Delsarte–Yudin bounds for 103 particles on the sphere S³ with the long-range repulsion −r

N = 103 classical particles lie on the unit sphere in ℝ⁴, and r is the chord between two. The energy E sums −r over all 5253 pairs, and E₀ is its minimum.

Bounds are rounded outwards (lower ones down, upper ones up). Gaps come from the printed bounds, and shares of the gap are rounded so that they add up.

With t = x·y = 1 − r²/2, a pair has f(t) = −(2 − 2t)^(1/2). The zonal polynomials of S³ are P₁ = t, P₂ = (4t² − 1)/3, P₃ = 2t³ − t, P₄ = (16t⁴ − 12t² + 1)/5, P₅ = (16t⁵ − 16t³ + 3t)/3, P₆ = (64t⁶ − 80t⁴ + 24t² − 1)/7, P₇ = 16t⁷ − 24t⁵ + 10t³ − t, … By the addition theorem, each structure factor S_k = 1 + (2/103) Σ_pairs P_k(t) is a sum of squares. For h = Σ c_k P_k,
E = 5304.5 c₀ − 51.5 h(1) + Σ_pairs (f − h) + 51.5 Σ_(k≥1) c_k S_k,
so E₀ ≥ 5304.5 c₀ − 51.5 h(1) if h ≤ f and c₁, c₂, … ≥ 0.

Where should h touch f? The uniform moments are ⟨t^j⟩ = 0, 1/4, 0, 1/8, 0, 5/64, 0, 7/128, 0, … If S₁ to S_m vanished, a particle's 102 partners would have Σ t^j = 103⟨t^j⟩ − 1 = −1, 99/4, −1, 95/8, −1, 451/64, −1, 593/128, −1, … up to j = m. Rule m, the Gauss or Radau quadrature for these sums, puts w partners at each root t of a polynomial. As f's derivatives are nonnegative, its Hermite interpolant there is an h ≤ f. Each has c_k ≥ 0, and proves E₀ ≥ 51.5 Σ w f. The last column is the rule's own 1 + Σ w P_(m+1)(t), which no real configuration can make negative. The table skips some m, and its entries are calculated from the unrounded t and w.
m | polynomial | t (w) | f(t) | lower bound | S_(m+1)
1 | 102t + 1 | −0.010 (102) | −1.421 | −7466 | −33
2 | (t + 1)(404t − 95) | −1 (20.23), 0.235 (81.77) | −2.000, −1.237 | −7292.1 | −36
3 | 392t² + 12t − 95 | −0.508 (50.43), 0.477 (51.57) | −1.737, −1.023 | −7225.9 | −19
4 | (t + 1)(570t² − 166t − 95) | −1 (7.15), −0.288 (56.26), 0.579 (38.59) | −2.000, −1.605, −0.9175 | −7210.1 | −20
6 | (t + 1)(1328t³ − 378t² − 498t + 63) | −1 (3.28), −0.551 (32.96), 0.120 (44.69), 0.716 (21.07) | −2.000, −1.761, −1.327, −0.7538 | −7198.79 | −12
7 | 1168t⁴ + 160t³ − 816t² − 60t + 63 | −0.816 (13.44), −0.336 (35.54), 0.261 (36.69), 0.754 (16.34) | −1.906, −1.634, −1.216, −0.7013 | −7197.238 | −7.5
8 | (t + 1)(1680t⁴ − 352t³ − 1008t² + 132t + 63) | −1 (1.73), −0.699 (19.52), −0.204 (35.16), 0.340 (31.6), 0.773 (13.99) | −2.000, −1.844, −1.552, −1.149, −0.6738 | −7196.714 | −6.5
9 | 256t⁵ + 80t⁴ − 224t³ − 48t² + 36t + 3 | −0.878 (7.51), −0.542 (22.99), −0.078 (32.13), 0.401 (26.91), 0.785 (12.46) | −1.938, −1.756, −1.468, −1.095, −0.6559 | −7196.488 | −2.3
10 | (t + 1)(2112t⁵ + 240t⁴ − 1760t³ − 144t² + 264t + 9) | −1 (0.81), −0.813 (10.27), −0.473 (23.23), −0.034 (30.21), 0.418 (25.37), 0.787 (12.12) | −2.000, −1.904, −1.716, −1.438, −1.079, −0.6519 | −7196.4529 | 2.7
At m = 11, 768t⁶ + 1344t⁵ − 400t⁴ − 1120t³ − 48t² + 168t + 9 has a root outside (−1, 1). Rule 10 has S₁₂ = 10, S₁₃ = −3.0, S₁₄ = −3.1, S₁₅ = 1.2, S₁₆ = 1.3.

For an explicit h of degree 6, round the nodes to −1, −0.6, −0.6, 0.1, 0.1, 0.7, 0.7 (doubled where h is tangent). Calculated unrounded and shown to 6 decimals, f's divided differences are
order 0: −2, −1.788854, −1.788854, −1.341641, −1.341641, −0.774597, −0.774597
order 1: 0.527864, 0.559017, 0.638877, 0.745356, 0.945074, 1.290994
order 2: 0.077882, 0.114085, 0.152113, 0.332863, 0.576535
order 3: 0.032912, 0.054326, 0.139038, 0.406121
order 4: 0.019468, 0.065163, 0.205448
order 5: 0.026879, 0.107912
order 6: 0.047666
h = −2 + 0.527864(t + 1) + 0.077882(t + 1)(t + 0.6) + 0.032912(t + 1)(t + 0.6)² + 0.019468(t + 1)(t + 0.6)²(t − 0.1) + 0.026879(t + 1)(t + 0.6)²(t − 0.1)² + 0.047666(t + 1)(t + 0.6)²(t − 0.1)²(t − 0.7)
= −1.414283 + 0.708327t + 0.173232t² + 0.0698t³ + 0.060357t⁴ + 0.088845t⁵ + 0.047666t⁶
= −1.359706 + 0.770991 P₁ + 0.183984 P₂ + 0.079323 P₃ + 0.037481 P₄ + 0.016659 P₅ + 0.005213 P₆.
Here f − h = (t + 1)(t + 0.6)²(t − 0.1)²(t − 0.7)² f⁽⁷⁾(ξ)/5040 ≥ 0, h(1) = −0.266055 and E₀ ≥ −7198.9.

Rule 10 violates S₁₃ ≥ 0. Linear programs go further, with h ≤ f proved in interval arithmetic.
degree | k > 10 held at S_k ≈ 0 | nearest shells t (w) with w ≥ 0.01, uncertified | lower bound | next S_k ≤ −0.002 (k ≤ 30) | seconds
13 | 13 | −0.027 (29.69), 0.42 (25.17), 0.788 (12.09) | −7196.4507 | S₁₄ = −5.7 | 0.08
14 | 13, 14 | 0.016 (25.14), 0.427 (24.22), 0.788 (11.98) | −7196.4438 | S₁₅ = −4.4 | 0.08
15 | 13, 14, 15 | 0.108 (16.3), 0.439 (22.49), 0.789 (11.85) | −7196.4369 | S₁₆ = −3.4 | 0.09
16 | 13, 14, 15, 16 | 0.199 (12.92), 0.452 (20.08), 0.79 (11.74) | −7196.4320 | S₁₇ = −2.3 | 0.09
30 | 13, 14, 15, 16, 17, 21, 25, 26, 27 | 0.279 (12.84), 0.469 (16.63), 0.79 (11.65) | −7196.4287 | – | 0.2

The best of 921 numerical descents has, numerically, 21 kinds of site, with t from −1 to 0.840. Its verified energy gives −7196.4287 ≤ E₀ ≤ −7196.3711. Random positions average −7134.22, so the correlation energy (the amount that the upper bound saves) is 62.15. Relative to the correlation energy, the gap is 434% at degree 1, 154% at 2, 48% at 3, 22% at 4, 3.9% at 6, 1.4% at 7, 0.55% at 8, 0.19% at 9, 0.13% at 10, 0.13% at 13, 0.12% at 14, 0.11% at 15, 0.098% at 16 and 0.093% at 30.

Of the remaining gap of 0.0576, Σ (f − h) supplies 45.6% (all shares are uncertified, and from unrounded values). Here the trial's pairs are assigned to the relaxed optimum's nearest shell in t, for the first 7 of 10:
r | partners, relaxed | partners, trial | share of gap
0.647 | 11.6 | 12.04 | 42.3%
1.030 | 16.6 | 16.76 | 2.6%
1.201 | 12.8 | 13.75 | 0.5%
1.437 | 18.8 | 14.99 | 0.1%
1.526 | 8.78 | 12.12 | under 0.1%
1.646 | 8.26 | 7.24 | under 0.1%
1.758 | 12.9 | 10.82 | under 0.1%
The S_k supply 54.4%, with 10.3% from those that the next table leaves out. Forbidding P_k at degree 30 adds the last column to the relative gap. A 0 means zero within the solvers' tolerance.
k | c_k | relaxed S_k | trial S_k | share of gap | loss
1 | 0.774 | 0 | 8.9×10⁻¹¹ | under 0.1% | 3500%
2 | 0.190 | 0 | 5.2×10⁻⁶ | 0.1% | 351%
8 | 0.00391 | 0 | 0.0087 | 3.0% | 1.1%
9 | 0.00150 | 0 | 0.13 | 17.4% | 0.34%
10 | 0.000351 | 0 | 0.61 | 19.0% | 0.0035%
11 | 0 | 5.4 | 4.7 | 0% | 0
12 | 0 | 3.5 | 2.6 | 0% | 0
13 | 0.000116 | 0 | 0.44 | 4.6% | 0.019%

No slack term can exceed the gap, so a ground state has every r ≥ 0.2 (by interval bounds on the last f − h; the trial's least is 0.566) and S₁ ≤ 0.0576/(51.5c₁) ≤ 0.0015, or |Σx| ≤ 0.40.